A colour centre with 10 nuclei, in a field

An electron spin 1/2 has H = 70 Sᶻ + Σ A S·I (model values, MHz) with 1 × ²⁹Si (I = 1/2, A = 40), 3 × ¹³C (I = 1/2, A = 15), 2 × ¹³C (I = 1/2, A = 12), 3 × ¹³C (I = 1/2, A = 10) and 1 × ¹³C (I = 1/2, A = 1). Bound the lowest energy E at M = Sᶻ + Σ Iᶻ = −7/2, 1/2 and 3/2.

Bounds are rounded outwards (lower ones down, upper ones up), and the pieces' minima and the coefficients in Hψ/ψ are rounded down. Gains and percentages come from the printed bounds.

A star of bonds has no sign problem, so by Perron–Frobenius each group's total spin K is maximal in the lowest state, K = (1/2, 3/2, 1, 3/2, 1/2). Give each a piece A S·K + βSᶻ − μm, with m = Sᶻ + Kᶻ. These sum to H − μM if Σβ = 70 + 4μ, and then E ≥ μM + the sum of their minima. Their lower Breit–Rabi levels are −A/4 − μm − ½√(A²(K+½)² + 2Aβm + β²), or AK/2 ± β/2 − μm in the stretched states m = ±(K+½). With μ = 0, β = (40, 11, 11, 7, 1) gives E ≥ −38.285 − 22.128 − 15.011 − 14.635 − 0.958 = −91.017 at every M.

Barta's bound is E ≥ min Hψ/ψ for any ψ > 0, with the off-diagonal elements made negative. View a group as 2K qubits with n up, and take ψ = Π zⁿ. To the diagonal energy, flip-flops add −Σ|A|z(2K − n)/2 with the electron up, and −Σ|A|n/(2z) with it down.

M = −7/2. The basis state Sᶻ = −1/2, Kᶻ = (1/2, −1/2, −1, −3/2, −1/2) gives E ≤ −(70 + 40×1/2 − 15×1/2 − 12×1 − 10×3/2 − 1×1/2)/2 = −27.5. With μ = −18 the minima are:
  A = 40, β = −1.3, at m = 0: −10 − ½√(40² + 1.3²) ≥ −30.011
  A = 15, β = 14.1, at m = −1: −3.75 − 18 − ½√(30² − 423 + 14.1²) ≥ −34.749
  A = 12, β = 0, at m = −3/2 (stretched): 6 + 0 − 27 ≥ −21.000
  A = 10, β = 2.7, at m = −1: −2.5 − 18 − ½√(20² − 54 + 2.7²) ≥ −29.899
  A = 1, β = −17.5, at m = 0: −0.25 − ½√(1² + 17.5²) ≥ −9.015
So E ≥ −30.011 − 34.749 − 21.000 − 29.899 − 9.015 + 63 = −61.674. With z = (1.4, 0.64, 0.46, 0.35, 1), Hψ/ψ is at least:
  electron up, Σn = 1: −53.67 + 48n₁ + 12.3n₂ + 8.76n₃ + 6.75n₄ + n₅, least at (0, 0, 0, 0, 1): −52.67
  electron down, Σn = 2: 0 − 34.286n₁ − 19.219n₂ − 19.044n₃ − 19.286n₄ − n₅, least at (1, 0, 0, 1, 0): −53.572
So E ≥ −53.572 by Barta. Diagonalizing 18 states certifies [−43.8174, −43.8173], with ⟨Kᶻ⟩ ≈ (0.15, −0.87, −0.77, −1.28, −0.50).

M = 1/2. The basis state Sᶻ = −1/2, Kᶻ = (1/2, 3/2, 1, −3/2, −1/2) gives E ≤ −(70 + 40×1/2 + 15×3/2 + 12×1 − 10×3/2 − 1×1/2)/2 = −54.5. With μ = −3 the minima are:
  A = 40, β = 23.3, at m = 0: −10 − ½√(40² + 23.3²) ≥ −33.146
  A = 15, β = 14.5, at m = 0: −3.75 − ½√(30² + 14.5²) ≥ −20.411
  A = 12, β = 10.3, at m = 1/2: −3 + 1.5 − ½√(18² + 123.6 + 10.3²) ≥ −13.266
  A = 10, β = 12.3, at m = 0: −2.5 − ½√(20² + 12.3²) ≥ −14.240
  A = 1, β = −2.4, at m = −1 (stretched): 0.25 + 1.2 − 3 ≥ −1.550
So E ≥ −33.146 − 20.411 − 13.266 − 14.240 − 1.550 − 1.5 = −84.113. With z = (2, 2, 2.8, 1.6, 1), Hψ/ψ is at least:
  electron up, Σn = 5: −143.1 + 60n₁ + 22.5n₂ + 22.8n₃ + 13n₄ + n₅, least at (0, 1, 0, 3, 1): −80.6
  electron down, Σn = 6: 0 − 30n₁ − 11.25n₂ − 8.143n₃ − 8.125n₄ − n₅, least at (1, 3, 2, 0, 0): −80.036
So E ≥ −80.6 by Barta. Diagonalizing 72 states certifies [−64.269, −64.268], with ⟨Kᶻ⟩ ≈ (0.38, 0.81, 0.29, −0.09, −0.50).

M = 3/2. The basis state Sᶻ = −1/2, Kᶻ = (1/2, 3/2, 1, −1/2, −1/2) gives E ≤ −(70 + 40×1/2 + 15×3/2 + 12×1 − 10×1/2 − 1×1/2)/2 = −59.5. With μ = −2.5 the minima are:
  A = 40, β = 28.9, at m = 0: −10 − ½√(40² + 28.9²) ≥ −34.674
  A = 15, β = 11.5, at m = 0: −3.75 − ½√(30² + 11.5²) ≥ −19.815
  A = 12, β = 8.2, at m = 1/2: −3 + 1.25 − ½√(18² + 98.4 + 8.2²) ≥ −12.814
  A = 10, β = 13.2, at m = 0: −2.5 − ½√(20² + 13.2²) ≥ −14.482
  A = 1, β = −1.8, at m = −1 (stretched): 0.25 + 0.9 − 2.5 ≥ −1.350
So E ≥ −34.674 − 19.815 − 12.814 − 14.482 − 1.350 − 3.75 = −86.885. With z = (2.28, 2.78, 3.73, 4.67, 1), Hψ/ψ is at least:
  electron up, Σn = 6: −223.46 + 65.6n₁ + 28.35n₂ + 28.38n₃ + 28.35n₄ + n₅, least at (0, 3, 0, 2, 1): −80.71
  electron down, Σn = 7: 0 − 28.772n₁ − 10.198n₂ − 7.609n₃ − 6.071n₄ − n₅, least at (1, 3, 2, 1, 0): −80.655
So E ≥ −80.71 by Barta. Diagonalizing 58 states certifies [−68.117, −68.116], with ⟨Kᶻ⟩ ≈ (0.41, 1.07, 0.55, 0.37, −0.50).

Each bound's distance from the upper end of E's enclosure, relative to that end's gain below the basis state. The last two bounds optimize a log ψ that is quadratic in the n's:
M | gain | pieces | Barta | quadratic, lower | quadratic, upper
−7/2 | 16.3173 | 109% | 60% | −43.8174 (<0.01%) | −43.8173 (<0.01%)
1/2 | 9.768 | 203% | 167% | −64.82 (5.7%) | −64.252 (0.16%)
3/2 | 8.616 | 218% | 146% | −68.67 (6.4%) | −68.104 (0.14%)